A spin glass with local fields on the triangular lattice, repeating every 20 sites

The infinite triangular lattice consists of the integer points (x, y), with metric R² = x² + xy + y². Spins σ = ±1 have H = −Σ J σσ′ − Σ η σ, with bonds on the pairs at R² = 1. The couplings have periods (5,0) and (0,4). Counting x from 0 along each row, the rows y = 0 to 3 of a cell are abcde, fghij, klmno, pqrst. Two letters name a bond, which may cross into the next cell. Unless listed, J = 1 and η = 0.

Sample 1: J = −1 on br, ep, fk, fo, hm, ko, mq, no, pt, rs; η = −1 on c, e, h, m; η = 1 on d, k; η = −2 on f, g, t; η = 2 on p.
Sample 2: J = −1 on af, aq, ej, gk, hi, jn, ot; η = −1 on p, r; η = 1 on b, d, e, i; η = −2 on f, q; η = 2 on m, n, t.
Sample 3: J = −1 on bg, br; η = −1 on m; η = −2 on l; η = 2 on f, k, o.
Sample 4: J = −1 on bc, cg, ep, et, lm, lp, mn, nr, pq; η = −1 on d; η = 1 on c, f, r; η = −2 on g, o.

Bound each sample's ground-state energy per cell, E₀, over all configurations of the infinite lattice.

Per cell, E = −S + 2W, where S is the sum of the strengths |J| and |η|, and W is that sum over the broken (positive) terms. A loop with a negative product of J, or a path [a…b] with a negative product of J and its two end fields, must break one of these terms. If such loops and paths are weighted so that those through each term add to at most its strength, their total weight is at most W. Those tried here repeat no letter, paths have at most 6 terms, and loops must close in the infinite lattice.

Sample 1 has S = 74. Its shortest candidates have 3 terms ([cd], [de], [dh], [dt], [gk], [hm], [kt], aep, bcr, bqr, crs, fgk, fjo, fko, him, hlm, jno, kot, kpt, lmq, mqr, nos, nrs), and the best weights give W ≥ 10. Breaking ae, br, fo, gk, hm, kt, mq, no, rs, d in every cell (a single letter is a field) would pay for these, but gives ajep no break. Allowing up to 4 terms (77 candidates) gives 13.
The certificate puts weight 1 on bqr, crs, fjo, him, kot, lmq, nos, [cd], [gk], aepq, fglk, [fap], [hlp]. So E₀ ≥ −74 + 2·13 = −48.
Setting σ = +1 only on k, p breaks ap, br, fo, gk, hm, kl, kt, lp, mq, no, pq, rs, d, so W = 13 and E₀ = −48. The shortest loops and paths proved 77% of W.

Sample 2 has S = 76. Its shortest candidates have 3 terms ([bf], [bq], [br], [ep], [mq], [mr], [nr], [pt], abf, abq, aej, afj, apq, dhi, eij, fgk, gkl, him, ijn, jno, kot, ost), and the best weights give W ≥ 11. Breaking af, aq, ej, gk, hi, jn, mq, ot, b, p, r in every cell would pay for these, but gives [epq] no break. Allowing up to 4 terms (85 candidates) gives 13.
The certificate puts weight 1 on afj, abq, dhi, eij, gkl, jno, ost, [bf], [ep], [mq], [nr], [fkt], [qpt]. So E₀ ≥ −76 + 2·13 = −50.
Setting σ = +1 on the whole cell breaks af, aq, ej, gk, hi, jn, ot, f, p, q, r, so W = 13 and E₀ = −50. The shortest loops and paths proved 85% of W.

Sample 3 has S = 69. Its shortest candidates have 3 terms ([kl], bcg, bcr, bfg, bqr), and the best weights give W ≥ 3. Breaking bg, br, kl in every cell would pay for these, but gives [fgl] no break. Allowing up to 4 terms (18 candidates) gives 5.
The certificate puts weight 1 on bfg, bcr, [kl], [kpl], [mno]. So E₀ ≥ −69 + 2·5 = −59.
Setting σ = +1 on the whole cell breaks bg, br, l, m, so W = 5 and E₀ = −59. The shortest loops and paths proved 60% of W.

Sample 4 has S = 68. Its shortest candidates have 3 terms ([cd], [fg], [fo], aep, apq, bcr, cgh, det, hlm, imn, klp, lmq, nrs), and the best weights give W ≥ 10. Breaking ap, bc, cd, cg, de, im, kl, lm, nr, f in every cell would pay for these, but gives diet no break. Allowing up to 4 terms (55 candidates) gives 12.
The certificate puts weight 1 on cgh, imn, nrs, [cd], [fo], bcrq, [gbr]; 1/2 on apq, aep, hlm, lmq, diet, dets, dept, gkpl, klqp, klpt. So E₀ ≥ −68 + 2·12 = −44.
Setting σ = −1 on the whole cell breaks bc, cg, ep, et, lm, lp, mn, nr, pq, c, f, r, so W = 12 and E₀ = −44. The shortest loops and paths proved 83% of W.

All this took 0.3 s, with the cell's loops and paths already listed.